Grand potential of free fermions on a three-dimensional net with coordination 3, 5 and 6 at T = 1

The infinite net has sites A to E in each cell (r₁,r₂,r₃). The bonds are A–A(0,0,1), A–B, A–C, A–E(0,−1,0), B–B(0,0,1), B–C(−1,0,0), B–D, C–C(0,0,1), C–D, C–E, D–D(0,0,1), D–E(−1,0,0) and their translates, where a bare letter means cell 0. Spinless fermions hop with the one-particle matrix h, whose elements are −1 on every bond, with site energies −1 on A, B, D, E and 1 on C measured from the chemical potential. With Boltzmann's constant 1, bound W = −3/10 − T ln 2 − Ω, where Ω is the grand potential per site.

Bounds are rounded outwards (lower ones down, upper ones up), and the gaps between them come from the printed numbers. The factor by which the site weights grow is rounded up to a multiple of 1/2.

Over h's eigenvalues ε, Ω = ⟨ε⟩/2 − T⟨ln 2cosh(ε/2T)⟩. So W is the mean of g(x) = ln cosh((1/2)√x) over the spectrum of x = h². As a sum of T ln(1 + x/ν²) over Matsubara frequencies ν, g has derivatives of alternating sign. The absolute entries of h map the site weights (3, 3, 4, 3, 2) to (18, 19, 23, 18, 12), at most 13/2 times as much, so x ≤ 169/4.

Summing the squares in a row of hᵏ gives the diagonal of h²ᵏ.
At A, h²: 6×1² = 6; h⁴: 6² + 9×2² + 9×1² = 81; h⁶: 15² + 4×14² + 10² + 4×6² + 4² + 14×3² + 8×2² + 15×1² = 1442.
At B, h²: 6×1² = 6; h⁴: 6² + 12×2² + 5×1² = 89; h⁶: 16² + 3×15² + 2×14² + 6×6² + 3×4² + 13×3² + 7×2² + 8×1² = 1740.
At C, h²: 7×1² = 7; h⁴: 7² + 10×2² + 8×1² = 97; h⁶: 2×17² + 3×14² + 11² + 10² + 2×6² + 2×5² + 12×3² + 8×2² + 16×1² = 1665.
At D, h²: 6×1² = 6; h⁴: 6² + 10×2² + 7×1² = 83; h⁶: 16² + 4×14² + 11² + 4×6² + 2×5² + 4² + 11×3² + 9×2² + 10×1² = 1516.
At E, h²: 4×1² = 4; h⁴: 4² + 3×2² + 11×1² = 39; h⁶: 11² + 2×10² + 8² + 3×4² + 8×3² + 12×2² + 19×1² = 572.

For k = 0, 1, …, the moments mₖ = ⟨xᵏ⟩ begin 1, 29/5, 389/5, 1387, 141869/5, 3144309/5, 73476611/5, 1783713961/5. The means of (169/4 − x)xᵏ begin 729/20, 669/4, 38001/20, 604539/20, 2279725/4, 237481777/20.

A Gauss, Radau or Lobatto rule replaces the spectrum by a few weighted nodes with the same moments up to order K, fixing none, one or both ends of x's range as nodes. The others are the roots of a polynomial that is orthogonal under the weight which vanishes at those ends. The rule integrates a Hermite interpolant of g, whose remainder has one sign, so rules with a node at 0 give lower bounds and the others upper bounds.
K = 1: Lobatto gives (729/845) g(0) + (116/845) g(169/4), so W ≥ 0.351.
   Gauss gives g(29/5), so W ≤ 0.598.
K = 2: Radau gives 0.5676 g(0) + (841/1945) g(389/29), so W ≥ 0.503.
   Radau gives 0.9678 g(1115/243) + 0.03217 g(169/4) ≈ 0.4732 + 0.0823, so W ≤ 0.556.
K = 3: Lobatto gives 0.5143 g(0) + 0.4766 g(11.36) + 0.009125 g(169/4) ≈ 0 + 0.489 + 0.023, so W ≥ 0.512.
   Gauss, from the roots of 184x² − 3899x + 8299, gives 0.79257 g(2.4004) + 0.2074 g(18.79) ≈ 0.2173 + 0.3085, so W ≤ 0.526.
K = 4: Radau, from the roots of 8299x² − 236081x + 1182136, gives 0.3879 g(0) + 0.493883 g(6.48630) + 0.1182355 g(21.96062) ≈ 0 + 0.323828 + 0.196169, so W ≥ 0.5199.
   Radau, from the roots of 917428x² − 17421977x + 32117053, gives 0.7533 g(2.069) + 0.24413 g(16.921) + 0.002619 g(169/4) ≈ 0.1800 + 0.3369 + 0.0067, so W ≤ 0.5236.
K = 5: Lobatto, from the roots of x² − 26.215x + 117.09, gives 0.3605 g(0) + 0.4954 g(5.710) + 0.1433 g(20.50) + 0.0007916 g(169/4) ≈ 0 + 0.2920 + 0.2266 + 0.0020, so W ≥ 0.5206.
   Gauss, from the roots of 1146321x³ − 41479595x² + 351249025x − 400079081, gives 0.63065 g(1.3446) + 0.29652 g(10.795) + 0.072825 g(24.046) ≈ 0.10054 + 0.29248 + 0.12861, so W ≤ 0.5217.

Gaps are relative to the last row's midpoint, W ≈ 0.521, and some odd K are skipped.
K | W ≥ | W ≤ | gap/W
6 | 0.52115 | 0.52146 | 0.060%
7 | 0.521210 | 0.521302 | 0.018%
8 | 0.521260 | 0.521288 | 0.0054%
10 | 0.5212698 | 0.5212724 | 0.00050%
12 | 0.52127069 | 0.52127095 | 5.0×10⁻⁵%
These rules and 14 exact moments took 0.9 s. The high-temperature series begins 29/40 − 389/960 + 1387/2880 − 344539/460800 ≈ 0.05369, with growing terms from the second on. At K = 8, knowing only x ≤ 169/2 gives W ≤ 0.521295, and having no ceiling W ≤ 0.521302, which multiply the gap by 1.3 and 1.5.

Now reverse the hopping's sign on the A–C and B–B(0,0,1) bonds.
At A, h²: 6×1² = 6; h⁴: 6² + 6×2² + 9×1² = 69; h⁶: 14² + 3×12² + 10² + 9² + 7×3² + 11×2² + 22×1² = 938.
At B, h²: 6×1² = 6; h⁴: 6² + 5×2² + 5×1² = 61; h⁶: 14² + 2×10² + 3×9² + 4² + 3×3² + 3×2² + 18×1² = 712.
At C, h²: 7×1² = 7; h⁴: 7² + 7×2² + 8×1² = 85; h⁶: 2×15² + 2×12² + 11² + 2×10² + 8×3² + 9×2² + 22×1² = 1189.
At D, h²: 6×1² = 6; h⁴: 6² + 7×2² + 7×1² = 71; h⁶: 14² + 3×12² + 11² + 10² + 9×3² + 11×2² + 14×1² = 988.
At E, h²: 4×1² = 4; h⁴: 4² + 3×2² + 11×1² = 39; h⁶: 11² + 2×10² + 8² + 4² + 7×3² + 8×2² + 20×1² = 516.
The moments become 1, 29/5, 65, 4343/5, 12649, 973789/5, …, first differing at m₂. With the same K for both models, it takes K = 3 to prove that this lowers Ω, by W ≥ 0.529 against the old bound, W ≤ 0.526.